Raising a lower bound a few operators at a time: one C–H σ bond of vinylcyclopropane

Vinylcyclopropane (C₅H₈, SMILES C=CC1CC1, with its heavy atoms numbered from the left). Bond lengths in Å: C2–H8 1.08. We keep 2 electrons in 5 localized RHF/6-31G orbitals, and freeze the other 36. Filled in the mean field: 1 = σ(C2–H8). Empty: 2 = σ*(C2–H8), 3 = outer s(H8), 4 = outer sp(C2), 5 = outer p(C2). Outer orbitals lie beyond the valence shells.

Let a_p and b_p remove an up and a down electron from orbital p, and E_pq = a_p†a_q + b_p†b_q. Then H = Σ h_pq E_pq + ½ Σ (pq|rs) (E_pq E_rs − δ_qr E_ps) is defined by these rounded integrals, with h_pq = h_qp and (pq|rs) = (qp|rs) = (rs|pq). Any others are set to zero. That can drop small repulsion integrals. With that and the rounding, this H is only a model of the active space. Energies are in millihartree.
h11 = −1368, h22 = −454, h33 = −33, h44 = 199, h55 = 57, h12 = −4, h13 = 138, h14 = 51, h15 = 3, h23 = 187, h24 = −55, h25 = −9, h34 = 15, h35 = −26, h45 = 27
(11|11) = 690, (11|22) = 646, (11|33) = 520, (11|44) = 427, (11|55) = 446, (22|22) = 652, (22|33) = 508, (22|44) = 421, (22|55) = 430, (33|33) = 518, (33|44) = 345, (33|55) = 370, (44|44) = 356, (44|55) = 345, (55|55) = 397
(12|12) = 160, (13|13) = 86, (14|14) = 36, (15|15) = 34, (23|23) = 78, (24|24) = 57, (25|25) = 15, (34|34) = 31, (35|35) = 32, (45|45) = 28
(11|12) = 4, (11|13) = −138, (11|14) = −51, (11|23) = 105, (11|24) = −95, (11|25) = −10, (11|34) = 43, (11|45) = −5, (22|13) = −125, (22|14) = −62, (22|23) = 102, (22|24) = −90, (22|25) = −10, (22|34) = 28, (33|12) = −104, (33|13) = −105, (33|14) = −17, (33|23) = 92, (33|24) = −16, (33|35) = −4, (44|12) = 38, (44|13) = −30, (44|14) = −26, (44|15) = −7, (44|23) = 19, (44|24) = −48, (44|34) = 20, (44|35) = −4, (44|45) = −7, (55|12) = 11, (55|13) = −31, (55|14) = −11, (55|15) = 6, (55|23) = 29, (55|24) = −46, (55|25) = −6, (55|34) = 29, (55|35) = 9
(12|13) = 36, (12|14) = −35, (12|23) = −49, (12|24) = −63, (12|25) = −6, (12|34) = 26, (12|35) = 5, (13|14) = 16, (13|23) = −74, (13|24) = 23, (13|25) = 4, (13|34) = −12, (14|24) = 31, (14|25) = 4, (14|34) = 4, (14|45) = −4, (15|25) = −12, (15|35) = 24, (15|45) = 22, (23|24) = −10, (23|34) = 16, (24|25) = 4, (24|34) = −22, (25|35) = −11, (25|45) = −7, (34|45) = −4, (35|45) = 20

E₀ is the lowest energy of this finite-basis H for 2 electrons with total spin 0. ⟨H⟩ is linear in the moments γ_pq = ⟨E_pq⟩ and Γ(pq|rs) = ⟨E_pq E_rs⟩ − δ_qr γ_ps, the spin-free one- and two-electron reduced density matrices (RDMs). As H is real, we can take the state to be real, with γ_pq = γ_qp and Γ(pq|rs) = Γ(rs|pq) = Γ(qp|sr). Minimizing ⟨H⟩ over all values of the moments that meet a chosen set of necessary conditions is a semidefinite program, and gives a lower bound (the variational 2-RDM method, or bootstrap).

Our operators are the excitations E_pq, the triplet excitations M_pq = √6 b_p†a_q, the singlet pairs S_pq = b_q a_p + b_p a_q, the triplet pairs T_pq = √6 a_q a_p, the hole pairs S† and T†, and c_p = √2 a_p and c†. The square roots only clear fractions. Averaging a state over all directions of its spin leaves γ and Γ unchanged, so we always do so, for trial states too. Then γ and Γ determine the averages of our operators' products. Normal ordering gives
⟨E_pq†E_rs⟩ = δ_pr γ_qs + Γ(qp|rs)
⟨M_pq†M_rs⟩ = 3δ_pr γ_qs − Γ(qp|rs) − 2Γ(qs|rp)
⟨S_pq†S_rs⟩ = Γ(pr|qs) + Γ(ps|qr)

The N-representability conditions that we impose are:
- Sum rules, two for the number of electrons and one for the total spin: Σ γ_pp = 2, Σ_r Γ(pq|rr) = γ_pq and Σ_r Γ(pr|rq) = γ_pq.
- Box bounds: 0 ≤ γ_pp ≤ 2, 0 ≤ Γ(pp|qq) ≤ 4, and any other γ is within ±1 and Γ within ±2.
- ⟨A†A⟩ ≥ 0 for each single operator A above.
- The square O†O has ⟨O†O⟩ ≥ 0 for every real combination O of the operators in a chosen basis, so that their moment matrix ⟨A†B⟩ is positive semidefinite. It has a block for each type of operator, and the constant 1 counts as type E. Complete blocks give the P (S, T), Q (S†, T†) and G (E, M) conditions. With only two electrons, P alone would already be exact.

This H is small enough to diagonalize, so we do that first. To make a trial state, we take the main kets of the exact lowest state, and optimize and round their amplitudes. This trial state, which we don't normalize, gives an upper bound. In its kets, pq creates the singlet pair a_p†b_q† + a_q†b_p†, and pp creates a_p†b_p†.
ψ = 500|11⟩ − 42|22⟩ − 15|33⟩ − 6|55⟩ + 5|24⟩ − 5|44⟩ − 3|34⟩ − 2|14⟩ − |15⟩ − |23⟩
Its energy is U ≈ −2064.071, and its correlation energy, counted from its first ket, is 18.1. The orbitals hold 1.98, 0.01, 0.00, 0.00 and 0.00 electrons, each rounded separately. By the gap we mean U minus the lower bound, and by a gain or loss a rise or fall of the lower bound. We also solve with complete blocks beforehand, and use that bound and E₀ to judge our progress and decide when to stop.

We start with these operators in the basis:
Complete blocks: T
The bound is then −11736.

At each step we look for single operators or small groups that would rule out the current minimizer, and shortlist them, mainly by cheap estimates that use ψ. We try each candidate by solving again, and keep the one that raises the bound most per operator. Those that we show or work through are picked afterwards: the winner, and a sample that favours large gains and violations. Choices are made before rounding, and ties or very near ties are broken arbitrarily. Gains, losses and computed bounds follow from the rounded gaps, so a very small gain or loss shows as zero. Moments, matrix entries, weights and other diagnostics are each rounded from unrounded values, so they can disagree in the last digits, or show as zero when small. Numbers are computed in floating point unless they are called proved. Proved bounds are rounded outwards, and the windows between them come from the printed numbers, as do percentages. By the minimizer we mean the optimal moments, taken near their analytic centre if they aren't unique.

In tables, O combines the new operators, and perhaps some already in the basis, so that its square has a negative average at the minimizer.

Steps 1 to 6, showing only what we keep:
step | gap | add | O | ⟨O†O⟩ | in ψ | gain
1 | 9672 | E12, E13, E23 | E12 + E13 − 0.9 E23 | −13 | <0.1 | 1506
2 | 8166 | E14 | E12 − E14 | −6.0 | 0.02 | 804
3 | 7362 | E22 | E22 + E23 | −6.0 | 0.03 | 1173
4 | 6189 | E24 | E22 − E24 | −6.0 | 0.04 | 900
5 | 5289 | E31 | E12 + E13 + E31 | −6.0 | 1.9 | 742
6 | 4547 | E33 | E24 + E33 | −4.0 | <0.01 | 763

Step 7. The gap is 3784. We try 23 candidates.
The off-diagonal moments that lower the minimizer's energy most, relative to ψ, are Γ(11|13) = 2 (0.00 in ψ; coefficient −276 in ⟨H⟩, counting every term with this moment), Γ(12|12) = −2 (−0.17 in ψ; coefficient 160 in ⟨H⟩), γ13 = −1 (0.00 in ψ; coefficient 276 in ⟨H⟩) and Γ(11|23) = −1.04 (0.00 in ψ; coefficient 210 in ⟨H⟩).
As a check, we then solve for each operator not yet in block E, with these gains: the constant → 159; E11 → 273; E15 → 100; E21 → 547; E25 → 184; E32 → 243; E34 → 458; E35 → 66; E41 → 332; E42 → 292; E43 → 235; E44 → 292; E45 → 78; E51 → 51; E52 → 147; E53 → 63; E54 → 114; E55 → 432.
The best of these is also the best of our candidates. We keep E21, which moves an electron from σ(C2–H8) to σ*(C2–H8).

The dual solution is a certificate: it writes ⟨H⟩ as the bound plus nonnegative terms, such as weighted squares. A term's slack is its value in ψ, so the slacks add up to the gap and show where the bound, or ψ, falls short. In a tight certificate, an operator's square can therefore have a large weight only if the operator nearly annihilates ψ. A certificate's split into squares isn't unique, so squares that we quote in different places can come from different splits.

Step 8. The gap is 3237. We try 23 candidates, and show 8.
Terms with most slack, taking at most one from each block: 224(2 − Γ(11|13)) has 448; 78(2 + Γ(23|23)) has 156; 62(2 + Γ(14|24)) has 124.
The minimizer has Γ(14|55) = −2 (0.00 in ψ; coefficient −22 in ⟨H⟩), γ44 = 0.01, γ55 = 0, Γ(14|41) = 0.01 and Γ(55|55) = 0. For O = E14 + E55,
⟨O†O⟩ = [γ44 + Γ(14|41)] + [γ55 + Γ(55|55)] + 2Γ(14|55) = 0.02 + 0.00 − 4.00 = −3.98, against less than 0.01 in ψ.
Adding E55 would constrain Γ(14|55), Γ(13|55) and Γ(12|55), whose box-bound terms have slack 74 + 38 + 10 = 122. It gains 322.
Other candidates:
add | O | ⟨O†O⟩ | in ψ | gain
E11 | E14 − 0.9 E12 − 0.7 E11 | −2.9 | 2.0 | 347
E25 | E24 + E25 | −6.0 | <0.01 | 196
E34 | E33 − E34 | −5.2 | <0.01 | 344
E42 | E24 + E42 | −3.9 | 0.02 | 290
E52 | E52 + 0.7 E14 + 0.7 E24 | −5.5 | 0.01 | 165
S11, S13 | S13 − 0.7 S11 | −3.8 | 1.9 | 345
S11†, S13† | S11† − S13† | −10 | <0.1 | 505
We keep E11, which counts the electrons in σ(C2–H8). The sum E11 + E22 counts the electrons in σ(C2–H8) and σ*(C2–H8) together, and that number fluctuates much less than its parts: its variance is 0.0051 in ψ, against 0.033 for E11 alone. The new certificate has E11 in the square of E23 − 0.99 E13 + 0.74 E22 + 0.4 E11 − 0.4 E31 + …, with weight 201, and its cross terms with E11 supply −224 of the coefficient −276 of Γ(11|13) in ⟨H⟩.

Step 9. The gap is 2890. We try 24 candidates, and show 8.
Slack in each block or other part of the certificate, leaving out any that rounds to zero: box bounds 2551, single operators 2, E 337.
(a) The minimizer has Γ(24|55) = 2 (0.00 in ψ; coefficient −92 in ⟨H⟩), γ44 = 0.02, γ55 = 0, Γ(24|42) = 0 and Γ(55|55) = 0. For O = E24 − E55,
⟨O†O⟩ = [γ44 + Γ(24|42)] + [γ55 + Γ(55|55)] − 2Γ(24|55) = 0.02 + 0.00 − 4.00 = −3.98, against less than 0.01 in ψ.
Adding E55 would constrain Γ(14|55), Γ(23|55), Γ(13|55) and Γ(24|55), whose box-bound terms have slack 74 + 42 + 38 + 5 = 159. It gains 339.
(b) The minimizer has Γ(23|23) = −2 (0.00 in ψ; coefficient 78 in ⟨H⟩), Γ(22|22) = 0 and Γ(33|33) = 0.02. For O = S22 + S33,
⟨O†O⟩ = 2Γ(22|22) + 2Γ(33|33) + 4Γ(23|23) = 0.00 + 0.04 − 8.00 = −7.96, against 0.05 in ψ.
Adding S22 and S33 would constrain Γ(23|23), whose box-bound term has slack 156. They gain 156.
(c) The minimizer has Γ(15|24) = −2 (0.00 in ψ; coefficient 0 in ⟨H⟩) and Γ(15|22) = 2 (0.00 in ψ; coefficient 0 in ⟨H⟩). For A = E24, B = E51 and C = E22,
⟨A†A⟩ = γ44 + Γ(24|42) = 0.02
⟨A†B⟩ = Γ(15|24) = −2, ⟨B†B⟩ = γ11 + Γ(15|51) = 1.76
⟨A†C⟩ = γ24 + Γ(22|24) = −0.03, ⟨B†C⟩ = Γ(15|22) = 2, ⟨C†C⟩ = γ22 + Γ(22|22) = 0.06
So O = A + B − 0.9C has ⟨O†O⟩ = −5.7, against 2.0 in ψ.
Adding E51 would constrain Γ(15|22), Γ(12|51), Γ(15|23) and Γ(15|24), whose box-bound terms have slack 12 + 8 + 8 + 8 = 36. It gains 51.
Gains from other candidates: the constant → 307; E25 → 234; E32 → 227; E54 → 133; M23 and M32 → 149.
We keep E55, which counts the electrons in outer p(C2).

Step 10. The gap is 2551. We try 23 candidates, and show 8.
(a) The minimizer has Γ(14|25) = −2 (0.00 in ψ; coefficient 8 in ⟨H⟩), Γ(24|25) = −2 (0.00 in ψ; coefficient 8 in ⟨H⟩), γ22 = 0.05, γ44 = 0.01, Γ(14|41) = 0.01, Γ(14|42) = −0.01, Γ(24|42) = 0.00 and Γ(25|52) = 0. For O = E52 + 0.7 E14 + 0.7 E24,
⟨O†O⟩ = [γ22 + Γ(25|52)] + 0.49[γ44 + Γ(14|41)] + 0.49[γ44 + Γ(24|42)] + 1.4Γ(14|25) + 1.4Γ(24|25) + 0.98Γ(14|42) = 0.05 + 0.01 + 0.00 − 2.80 − 2.80 − 0.01 = −5.55, against 0.01 in ψ.
Adding E52 would constrain γ25, Γ(12|52), Γ(13|52), Γ(22|25) and 6 more, whose box-bound terms have slack 30 + 24 + 18 + 16 + 64 = 152. It gains 229.
(b) The minimizer has Γ(33|34) = 2 (0.00 in ψ; coefficient 0 in ⟨H⟩), γ34 = 0.69 (0.00 in ψ; coefficient 30 in ⟨H⟩), γ33 = 0.14, Γ(33|33) = 0.02 and Γ(34|43) = 0. For O = E33 − E34,
⟨O†O⟩ = [γ33 + Γ(33|33)] + [γ44 + Γ(34|43)] − 2[γ34 + Γ(33|34)] = 0.16 + 0.01 − 5.38 = −5.21, against less than 0.01 in ψ.
Adding E34 would constrain Γ(33|34), Γ(23|43), Γ(34|55), Γ(13|43) and Γ(14|43), whose box-bound terms have slack 83 + 64 + 57 + 48 + 28 = 280. It gains 580.
(c) The minimizer has Γ(12|35) = −2 (0.00 in ψ; coefficient 10 in ⟨H⟩), Γ(33|35) = 2 (0.00 in ψ; coefficient −8 in ⟨H⟩), Γ(12|21) = 0.05, Γ(12|33) = 0.02 and Γ(35|53) = 0. For O = E53 + 0.7 E12 − 0.7 E33,
⟨O†O⟩ = [γ33 + Γ(35|53)] + 0.49[γ22 + Γ(12|21)] + 0.49[γ33 + Γ(33|33)] + 1.4Γ(12|35) − 1.4Γ(33|35) − 0.98Γ(12|33) = 0.14 + 0.05 + 0.08 − 2.80 − 2.80 − 0.02 = −5.35, against 0.01 in ψ.
Adding E53 would constrain γ35, Γ(35|55), Γ(12|53), Γ(33|35) and 2 more, whose box-bound terms have slack 52 + 36 + 18 + 16 + 22 = 144. It gains 114.
Gains from other candidates: E32 → 218; E42 → 279; E44 → 297; M23 and M32 → 149; S22 and S33 → 156.
We keep E34, which moves an electron from outer sp(C2) to outer s(H8). Since E34 takes an electron from the nearly empty outer sp(C2), it nearly annihilates ψ, and its square averages to only 0.0006 there. The new certificate has E34 in the square of E34 + 0.78 E14 + 0.21 E55 − 0.17 E24 + …, with weight 141, and its cross terms with E34 supply all of the coefficient 58 of Γ(34|55) in ⟨H⟩.

Step 11. The gap is 1971. We try 22 candidates, and show 8.
(a) The minimizer has Γ(12|25) = 2 (0.00 in ψ; coefficient −12 in ⟨H⟩), Γ(24|25) = −2 (0.00 in ψ; coefficient 8 in ⟨H⟩), γ22 = 0.04, γ44 = 0.03, Γ(12|21) = 0.02, Γ(12|42) = 0.04, Γ(24|42) = 0 and Γ(25|52) = 0. For O = E52 − 0.7 E12 + 0.7 E24,
⟨O†O⟩ = [γ22 + Γ(25|52)] + 0.49[γ22 + Γ(12|21)] + 0.49[γ44 + Γ(24|42)] − 1.4Γ(12|25) + 1.4Γ(24|25) − 0.98Γ(12|42) = 0.04 + 0.03 + 0.01 − 2.80 − 2.80 − 0.04 = −5.56, against 0.02 in ψ.
Adding E52 would constrain γ25, Γ(12|52), Γ(13|52), Γ(22|25) and 6 more, whose box-bound terms have slack 30 + 24 + 18 + 16 + 64 = 152. It gains 226.
(b) The minimizer has Γ(24|24) = −2 (0.00 in ψ; coefficient 57 in ⟨H⟩). For O = E24 + E42,
⟨O†O⟩ = [γ44 + Γ(24|42)] + [γ22 + Γ(24|42)] + 2Γ(24|24) = 0.03 + 0.04 − 4.00 = −3.93, against 0.02 in ψ.
Adding E42 would constrain Γ(14|24), Γ(24|24), Γ(24|34) and Γ(23|24), whose box-bound terms have slack 124 + 114 + 88 + 40 = 366. It gains 374.
Gains from other candidates: E15 → 136; E25 → 255; E53 → 117; M23 and M32 → 155; S22 and S33 → 156; S22, S33 and S55 → 250.
We keep E42, which moves an electron from σ*(C2–H8) to outer sp(C2). Since E42 takes an electron from the nearly empty σ*(C2–H8), it nearly annihilates ψ, and its square averages to only 0.014 there. The new certificate has E42 in the square of E12 − 0.53 E42 − 0.41 E55 − 0.25 E14 + …, with weight 229, and its cross terms with E42 supply all of the coefficient 62 of Γ(14|24) in ⟨H⟩.

Step 12. The gap is 1597. We try 22 candidates, and show 8.
Slack by part: box bounds 1547, single operators 3, E 47.
Terms with most slack: 78(2 + Γ(23|23)) has 156; 48(2 + Γ(15|35)) has 96; 44(2 + Γ(15|45)) has 88.
(a) The minimizer has Γ(23|23) = −2 (0.00 in ψ; coefficient 78 in ⟨H⟩), γ22 = 0.03, γ33 = 0.01, Γ(22|33) = 0.01 and Γ(23|32) = 0.01. For O = M23 − M32,
⟨O†O⟩ = [3γ33 − 2Γ(22|33) − Γ(23|32)] + [3γ22 − 2Γ(22|33) − Γ(23|32)] + 6Γ(23|23) = 0.00 + 0.06 − 12.00 = −11.94, against 0.1 in ψ.
Adding M23 and M32 would constrain Γ(23|23), whose box-bound term has slack 156. They gain 155.
(b) The minimizer has Γ(11|14) = 0.48 (−0.01 in ψ; coefficient −102 in ⟨H⟩), γ14 = −0.19 (−0.01 in ψ; coefficient 102 in ⟨H⟩), γ11 = 1.94, γ44 = 0.02, Γ(11|11) = 1.89 and Γ(14|41) = 0.02. For O = E14 − 0.5 E11 + 0.9,
⟨O†O⟩ = [γ44 + Γ(14|41)] + 0.25[γ11 + Γ(11|11)] + 0.81 − [γ14 + Γ(11|14)] + 1.8γ14 − 0.9γ11 = 0.04 + 0.96 + 0.81 − 0.29 − 0.34 − 1.75 = −0.57, against 0.019 in ψ.
Adding the constant gains 22.
(c) The minimizer has Γ(24|52) = −2 (0.00 in ψ; coefficient 8 in ⟨H⟩), γ45 = −1 (0.00 in ψ; coefficient 54 in ⟨H⟩), γ55 = 0, Γ(24|42) = 0 and Γ(25|52) = 0. For O = E24 + E25,
⟨O†O⟩ = [γ44 + Γ(24|42)] + [γ55 + Γ(25|52)] + 2[γ45 + Γ(24|52)] = 0.02 + 0.00 − 6.00 = −5.98, against less than 0.01 in ψ.
Adding E25 would constrain γ45, γ35, γ25, Γ(12|52) and 10 more, whose box-bound terms have slack 54 + 52 + 30 + 24 + 112 = 272. It gains 272.
Gains from other candidates: E15 → 152; E45 → 138; E52 → 253; M14 and M15 → 30; S22 and S33 → 156.
We keep E25, which moves an electron from outer p(C2) to σ*(C2–H8). The new certificate has E25 in the square of E25 − 0.013 E11 + …, with weight 713, and its cross terms with E25 supply −19 of the coefficient −20 of Γ(11|25) in ⟨H⟩.

Step 13. The gap is 1325. We try 23 candidates, and show 10.
(a) The minimizer has Γ(25|35) = 2 (0.00 in ψ; coefficient −22 in ⟨H⟩), γ33 = 0.01, γ55 = 0.00, Γ(25|52) = 0.00 and Γ(35|53) = 0. For O = E25 − E53,
⟨O†O⟩ = [γ55 + Γ(25|52)] + [γ33 + Γ(35|53)] − 2Γ(25|35) = 0.00 + 0.01 − 4.00 = −3.99, against less than 0.01 in ψ.
Adding E53 would constrain γ35, Γ(25|35), Γ(35|55), Γ(33|35) and Γ(12|35), whose box-bound terms have slack 52 + 44 + 36 + 16 + 10 = 158. It gains 195.
(b) The minimizer has Γ(33|35) = 2 (0.00 in ψ; coefficient −8 in ⟨H⟩), γ35 = 1 (0.00 in ψ; coefficient −52 in ⟨H⟩) and Γ(33|33) = 0. For O = E33 − E35,
⟨O†O⟩ = [γ33 + Γ(33|33)] + [γ55 + Γ(35|53)] − 2[γ35 + Γ(33|35)] = 0.01 + 0.00 − 6.00 = −5.99, against less than 0.01 in ψ.
Adding E35 would constrain γ35, Γ(35|55), γ45, γ15 and 3 more, whose box-bound terms have slack 52 + 36 + 26 + 18 + 36 = 168. It gains 195.
(c) The minimizer has Γ(23|23) = −2 (0.00 in ψ; coefficient 78 in ⟨H⟩) and Γ(22|22) = 0. For O = S22 + S33,
⟨O†O⟩ = 2Γ(22|22) + 2Γ(33|33) + 4Γ(23|23) = 0.00 + 0.00 − 8.00 = −8.00, against 0.05 in ψ.
Adding S22 and S33 would constrain Γ(23|23), whose box-bound term has slack 156. They gain 156.
Gains from other candidates: the constant → 23; E15 → 142; E32 → 168; E45, E51 and E54 → 478; E54 → 179; M23 and M32 → 155; M44, M45 and M55 → 32.
We keep E53, which moves an electron from outer s(H8) to outer p(C2). The new certificate has E53 in the square of E53 + 0.45 E22 + 0.25 E23 − 0.08 E25 + …, with weight 131, and its cross terms with E53 supply all of the coefficient −22 of Γ(25|35) in ⟨H⟩.

Step 14. The gap is 1130. We try 22 candidates, and show 11.
(a) The minimizer has Γ(15|35) = −2 (0.00 in ψ; coefficient 48 in ⟨H⟩) and Γ(11|15) = −2 (0.00 in ψ; coefficient 0 in ⟨H⟩). For A = E15, B = E53 and C = E11,
⟨A†A⟩ = γ55 + Γ(15|51) = 0.00
⟨A†B⟩ = Γ(15|35) = −2, ⟨B†B⟩ = γ33 + Γ(35|53) = 0.02
⟨A†C⟩ = γ15 + Γ(11|15) = −2.99, ⟨B†C⟩ = Γ(11|35) = −0.24, ⟨C†C⟩ = γ11 + Γ(11|11) = 3.80
So O = A + 0.7B + 0.5C has ⟨O†O⟩ = −5.0, against 1.0 in ψ.
Adding E15 would constrain Γ(15|35), Γ(15|55), γ45, Γ(11|15) and Γ(15|24), whose box-bound terms have slack 96 + 42 + 26 + 18 + 8 = 190. It gains 204.
(b) The minimizer has Γ(24|45) = −2 (0.00 in ψ; coefficient 0 in ⟨H⟩), γ25 = −0.98 (0.00 in ψ; coefficient −18 in ⟨H⟩), γ22 = 0.03, γ55 = 0.00, Γ(24|42) = 0 and Γ(45|54) = 0. For O = E42 + E45,
⟨O†O⟩ = [γ22 + Γ(24|42)] + [γ55 + Γ(45|54)] + 2[γ25 + Γ(24|45)] = 0.03 + 0.00 − 5.96 = −5.93, against 0.01 in ψ.
Adding E45 would constrain Γ(35|45), Γ(45|55), Γ(14|54), Γ(34|54) and Γ(33|45), whose box-bound terms have slack 80 + 20 + 16 + 16 + 10 = 142. It gains 188.
(c) The minimizer has Γ(45|55) = −2 (0.00 in ψ; coefficient 0 in ⟨H⟩), Γ(44|55) = 0 and Γ(55|55) = 0. For O = M45 − M55,
⟨O†O⟩ = [3γ55 − 2Γ(44|55) − Γ(45|54)] + [3γ55 − 3Γ(55|55)] + 6Γ(45|55) = 0.00 + 0.00 − 12.00 = −12.00, against less than 0.1 in ψ.
Adding M45 and M55 would constrain Γ(45|55), whose box-bound term has slack 20. They gain 20.
Gains from other candidates: E32 → 170; E35 → 120; E45, E51 and E54 → 512; E52 → 91; E54 → 151; M23 and M32 → 154; S22 and S33 → 156; S22, S33 and S55 → 250.
We keep E15, which moves an electron from outer p(C2) to σ(C2–H8).

Step 15. The gap is 926. We try 23 candidates, and show 10.
Slack by part: box bounds 871, single operators 2, E 53.
Terms with most slack: 78(2 + Γ(23|23)) has 156; 44(2 + Γ(15|45)) has 88; 40(2 + Γ(35|45)) has 80.
(a) The minimizer has Γ(45|55) = −2 (0.00 in ψ; coefficient 0 in ⟨H⟩), γ45 = −1 (0.00 in ψ; coefficient 54 in ⟨H⟩), γ44 = 0.02, γ55 = 0.00, Γ(45|54) = 0 and Γ(55|55) = 0. For O = E54 + E55,
⟨O†O⟩ = [γ44 + Γ(45|54)] + [γ55 + Γ(55|55)] + 2[γ45 + Γ(45|55)] = 0.02 + 0.00 − 6.00 = −5.98, against less than 0.01 in ψ.
Adding E54 would constrain Γ(15|45), Γ(25|45), Γ(45|55), γ45 and Γ(33|45), whose box-bound terms have slack 88 + 28 + 28 + 14 + 14 = 172. It gains 191.
(b) The minimizer has Γ(23|23) = −2 (0.00 in ψ; coefficient 78 in ⟨H⟩), Γ(22|22) = 0 and Γ(33|33) = 0. For O = S22 + S33,
⟨O†O⟩ = 2Γ(22|22) + 2Γ(33|33) + 4Γ(23|23) = 0.00 + 0.00 − 8.00 = −8.00, against 0.05 in ψ.
Adding S22 and S33 would constrain Γ(23|23), whose box-bound term has slack 156. They gain 156.
(c) The minimizer has γ22 = 0.03, γ33 = 0.02, Γ(22|33) = 0.01 and Γ(23|32) = 0.01. For O = M23 − M32,
⟨O†O⟩ = [3γ33 − 2Γ(22|33) − Γ(23|32)] + [3γ22 − 2Γ(22|33) − Γ(23|32)] + 6Γ(23|23) = 0.03 + 0.06 − 12.00 = −11.91, against 0.1 in ψ.
Adding M23 and M32 would constrain Γ(23|23), whose box-bound term has slack 156. They gain 155.
Gains from other candidates: the constant → 27; E32 → 169; E35 → 108; E45 → 182; E51 → 115; M14 and M15 → 42; M14 and M45 → 16.
We keep E54, which moves an electron from outer sp(C2) to outer p(C2).

Step 16. The gap is 735. We try 23 candidates, and show 9.
Off the diagonal, the energy is lowered most by Γ(23|23) = −2 (0.00 in ψ; coefficient 78 in ⟨H⟩), Γ(35|45) = −2 (0.00 in ψ; coefficient 40 in ⟨H⟩) and Γ(14|14) = −2 (−0.02 in ψ; coefficient 36 in ⟨H⟩).
add | O | ⟨O†O⟩ | in ψ | gain
E32 | E23 + E32 | −3.9 | 0.03 | 168
E35 | E35 + E53 | −4.0 | <0.01 | 144
E43 | E34 + E43 | −4.0 | <0.01 | 94
E45 | E45 + E53 | −4.0 | <0.01 | 168
M14, M43 | M14 − M43 | −12 | <0.1 | 16
M23, M32 | M23 − M32 | −12 | 0.1 | 155
M35, M54 | M35 − M54 | −12 | <0.1 | 80
S22, S33 | S22 + S33 | −8.0 | 0.05 | 156
S11†, S44†, S55† | S11† + 0.7 S44† + 0.7 S55† | −11 | 3.8 | 140
We keep E32, which moves an electron from σ*(C2–H8) to outer s(H8).

Step 17. The gap is 567. We try 23 candidates, and show 12.
Slack by part: box bounds 529, single operators 3, E 35.
(a) The minimizer has Γ(35|45) = −2 (0.00 in ψ; coefficient 40 in ⟨H⟩), γ33 = 0.01, γ55 = 0.00, Γ(35|53) = 0 and Γ(45|54) = 0. For O = E45 + E53,
⟨O†O⟩ = [γ55 + Γ(45|54)] + [γ33 + Γ(35|53)] + 2Γ(35|45) = 0.00 + 0.01 − 4.00 = −3.99, against less than 0.01 in ψ.
Adding E45 would constrain Γ(35|45), Γ(45|45), Γ(14|54) and Γ(34|54), whose box-bound terms have slack 80 + 56 + 16 + 16 = 168. It gains 168.
(b) The minimizer has γ44 = 0.02, Γ(33|55) = 0 and Γ(44|55) = 0. For O = M35 − M54,
⟨O†O⟩ = [3γ55 − 2Γ(33|55) − Γ(35|53)] + [3γ44 − 2Γ(44|55) − Γ(45|54)] + 6Γ(35|45) = 0.00 + 0.06 − 12.00 = −11.94, against less than 0.1 in ψ.
Adding M35 and M54 would constrain Γ(35|45), whose box-bound term has slack 80. They gain 80.
(c) The minimizer has Γ(34|34) = −2 (0.00 in ψ; coefficient 31 in ⟨H⟩) and Γ(34|43) = 0. For O = E34 + E43,
⟨O†O⟩ = [γ44 + Γ(34|43)] + [γ33 + Γ(34|43)] + 2Γ(34|34) = 0.02 + 0.01 − 4.00 = −3.97, against less than 0.01 in ψ.
Adding E43 would constrain Γ(34|34), Γ(14|34) and Γ(34|54), whose box-bound terms have slack 62 + 16 + 16 = 94. It gains 95.
Gains from other candidates: E35 → 144; E41 → 106; E51 → 115; E52 → 78; M14 and M45 → 16; M35 and M53 → 64; M45 and M53 → 80; S33, S44 and S55 → 182; S11†, S44† and S55† → 141.
We keep E45, which moves an electron from outer p(C2) to outer sp(C2).

Step 18. The gap is 399. We try 22 candidates, and show 6.
Terms with most slack: 36(2 + Γ(14|14)) has 71; 34(2 + Γ(15|15)) has 67.
Off the diagonal, the energy is lowered most by Γ(14|14) = −2 (−0.02 in ψ; coefficient 36 in ⟨H⟩), Γ(15|15) = −2 (−0.02 in ψ; coefficient 34 in ⟨H⟩), Γ(35|35) = −2 (0.00 in ψ; coefficient 32 in ⟨H⟩) and Γ(34|34) = −2 (0.00 in ψ; coefficient 31 in ⟨H⟩).
add | O | ⟨O†O⟩ | in ψ | gain
E43 | E34 + E43 | −4.0 | <0.01 | 79
E51 | E25 − 0.6 E51 | −1.7 | 0.71 | 115
M14, M43 | M14 − M43 | −12 | <0.1 | 16
M25, M52 | M25 − M52 | −12 | 0.1 | 30
S33, S44, S55 | S33 + 0.7 S44 + 0.7 S55 | −11 | <0.1 | 126
S11†, S44†, S55† | S11† + 0.5 S44† + 0.5 S55† | −6.0 | 1.9 | 135
We keep E51, which moves an electron from σ(C2–H8) to outer p(C2).

Step 19. The gap is 283.6. We try 22 candidates, and show 8.
Off the diagonal, the energy is lowered most by Γ(14|14) = −2 (−0.02 in ψ; coefficient 36 in ⟨H⟩), Γ(35|35) = −2 (0.00 in ψ; coefficient 32 in ⟨H⟩) and Γ(34|34) = −2 (0.00 in ψ; coefficient 31 in ⟨H⟩).
add | O | ⟨O†O⟩ | in ψ | gain
E41 | E34 + 0.6 E41 | −1.7 | 0.71 | 90.4
E43 | E34 + E43 | −4.0 | <0.01 | 78.4
M14, M34, M43 | M43 − 0.7 M14 − 0.7 M34 | −17 | <0.1 | 77.7
M14, M41 | M14 − 0.6 M41 | −5.1 | 2.1 | 70.6
M14, M43 | M14 − M43 | −12 | <0.1 | 16.0
M35, M53 | M35 − M53 | −12 | <0.1 | 64.0
S33, S44, S55 | S33 + 0.7 S44 + 0.7 S55 | −11 | <0.1 | 126.1
S11†, S44† | S11† + 0.6 S44† | −3.4 | 1.4 | 69.7
We keep E41, which moves an electron from σ(C2–H8) to outer sp(C2).

Step 20. The gap is 193.2. We try 22 candidates, and show 6.
Terms with most slack: 32(2 + Γ(35|35)) has 64; 31(2 + Γ(34|34)) has 62.
Off the diagonal, the energy is lowered most by Γ(35|35) = −2 (0.00 in ψ; coefficient 32 in ⟨H⟩), Γ(34|34) = −2 (0.00 in ψ; coefficient 31 in ⟨H⟩) and Γ(11|14) = 0.44 (−0.01 in ψ; coefficient −102 in ⟨H⟩).
add | O | ⟨O†O⟩ | in ψ | gain
E35 | E35 + E53 | −4.0 | <0.01 | 64.1
E43 | E34 + E43 | −4.0 | <0.01 | 62.4
M25, M52 | M25 − M52 | −12 | 0.1 | 29.9
M35, M53 | M35 − M53 | −12 | <0.1 | 63.9
S33, S44, S55 | S33 + 0.7 S44 + 0.7 S55 | −11 | <0.1 | 126.0
S22†, S33†, S55† | S55† + 0.7 S22† + 0.7 S33† | −3.4 | 7.9 | 23.7
We keep E35, which moves an electron from outer p(C2) to outer s(H8).

Step 21. The gap is 129.1. We try 22 candidates, and show 8.
Terms with most slack: 31(2 + Γ(34|34)) has 62; 15(2 + Γ(25|25)) has 30.
Off the diagonal, the energy is lowered most by Γ(34|34) = −2 (0.00 in ψ; coefficient 31 in ⟨H⟩), Γ(11|14) = 0.44 (−0.01 in ψ; coefficient −102 in ⟨H⟩) and Γ(25|25) = −2 (0.00 in ψ; coefficient 15 in ⟨H⟩).
add | O | ⟨O†O⟩ | in ψ | gain
E43 | E34 + E43 | −4.0 | <0.01 | 62.5
M12, M21 | M12 − 0.2 M21 | −0.16 | 0.081 | 10.3
M25, M52 | M25 − M52 | −12 | 0.1 | 29.9
M34, M43 | M34 − M43 | −12 | <0.1 | 61.6
M41, M44 | M44 − 0.2 M41 | −0.26 | 0.25 | 8.5
S22, S55 | S22 + S55 | −8.0 | 0.04 | 30.0
S33, S44 | S33 + S44 | −8.0 | 0.01 | 62.0
S11†, S14† | S11† − S14† | −2.4 | 0.05 | 17.3
We keep E43, which moves an electron from outer s(H8) to outer sp(C2).

Steps 22 to 27, showing only what we keep:
step | gap | add | O | ⟨O†O⟩ | in ψ | gain
22 | 66.6 | E52 | E25 + E52 | −4.0 | 0.02 | 30.3
23 | 36.3 | 1 | E14 − 0.5 E11 + 0.9 | −0.51 | 0.019 | 17.4
24 | 18.88 | S11, S22 | S22 + 0.2 S11 | −0.10 | 0.053 | 9.63
25 | 9.25 | S33 | S33 + 0.1 S11 | −0.022 | 0.019 | 3.26
26 | 5.99 | S23 | S23 + 0.9 S22 + 0.1 S11 | −0.045 | 0.0020 | 2.51
27 | 3.48 | S24 | S24 − 0.9 S22 − 0.1 S11 | −0.040 | 0.0008 | 1.27

With 30 operators added, the bound is −2066.281 and the gap is 2.210. We stop here to keep the program small.

Gains from completing one block: E → 0.000; M → 2.007; S → 2.177; S† → 1.018; T† → 0.000.
Completing every block, which gives all of P, Q and G, would leave a gap of 0.033. Adding the T1 and T2 conditions as well, ⟨O†O + OO†⟩ ≥ 0 for every cubic O, would leave 0.033.

To see which of the first 18 choices still matter, we take each out of the final basis in turn:
operators | gain when added | loss if removed now
E12, E13, E23 | 1506 | 511
E14 | 804 | 80.6
E22 | 1173 | 0.319
E24 | 900 | 130.3
E31 | 742 | 2.70
E33 | 763 | 80.2
E21 | 547 | 3.31
E11 | 347 | 100.2
E55 | 339 | 28.0
E34 | 580 | 63.2
E42 | 374 | 116.9
E25 | 272 | 30.4
E53 | 195 | 65.1
E15 | 204 | 71.3
E54 | 191 | 57.2
E32 | 168 | 12.59
E45 | 168 | 56.1
E51 | 115 | 66.9

A cheaper search takes the candidate with the highest score per operator at each step, without trying the others. Let −v be the lowest eigenvalue that the candidate's block would have at the minimizer, and s the average in ψ of that eigenvector's square. To offset the factors √6, we divide the violations in blocks M, T and T† by 3 before comparing them. From the same start, each score picks up to 13 operators, and stops sooner if it finds no candidate that fits. These are its picks, and the gap after each:
By the violation v: S11†, S12†, S14† and S24† → 8654; S13† → 8019; S23† → 6674; S34† → 5908; S33† → 5215; S44† → 4776; S55† → 4265; S22† → 3272; S15† → 3118; S45† → 2745.
By the relative violation v/(v + s): S12 and S13 → 9328; S25 → 9284; S35 → 9120; S45 → 8974; S15 → 8272; S14 → 7716; S23 → 6526; S24 → 5730; S44 → 5290; S34 → 4046; S55 → 3494; S33 → 2718.
By their product v²/(v + s): S11†, S12†, S14† and S24† → 8654; S13† → 8019; S23† → 6674; S34† → 5908; S15† → 5814; S22† → 4992; S44† → 4526; S45† → 4159; S55† → 3667; S33† → 2745.
The search above left 1597 after 13 operators.

The sum-of-squares certificate for the conditions that we chose, rounded to rational numbers and verified in exact arithmetic, proves E₀ ≥ −2066.281. These are some of its main squares:
weight | operator | slack
577 | E14 + 0.23 E34 + 0.19 E24 − 0.17 E12 + … | 0.56
546 | E13 + 0.33 E12 − 0.18 E23 + 0.13 E24 + … | 0.32
427 | E12 − 0.15 E24 − 0.12 E33 − 0.14 + … | 0.18
386 | S23 + 0.19 S22 + 0.17 S33 + … | 0.0001
253 | S33 + 0.06 S22 + 0.04 S11 | 0.02
167 | S22 + 0.09 S11 | 0.01
To see why S33 and S11 go together, note that S33|33⟩ = S11|11⟩. These kets have amplitudes −15 and 500 in ψ, so they cancel in S33 + 0.03 S11. Its square averages to 0 in ψ, against 0.0036 for S33 alone.

With the trial state, we have proved −2066.281 ≤ E₀ ≤ −2064.070, a window of 2.211, or 12% of ψ's correlation energy. Our earlier diagonalization gave E₀ ≈ −2064.104, so the lower bound is off by 2.177 and the upper by 0.034.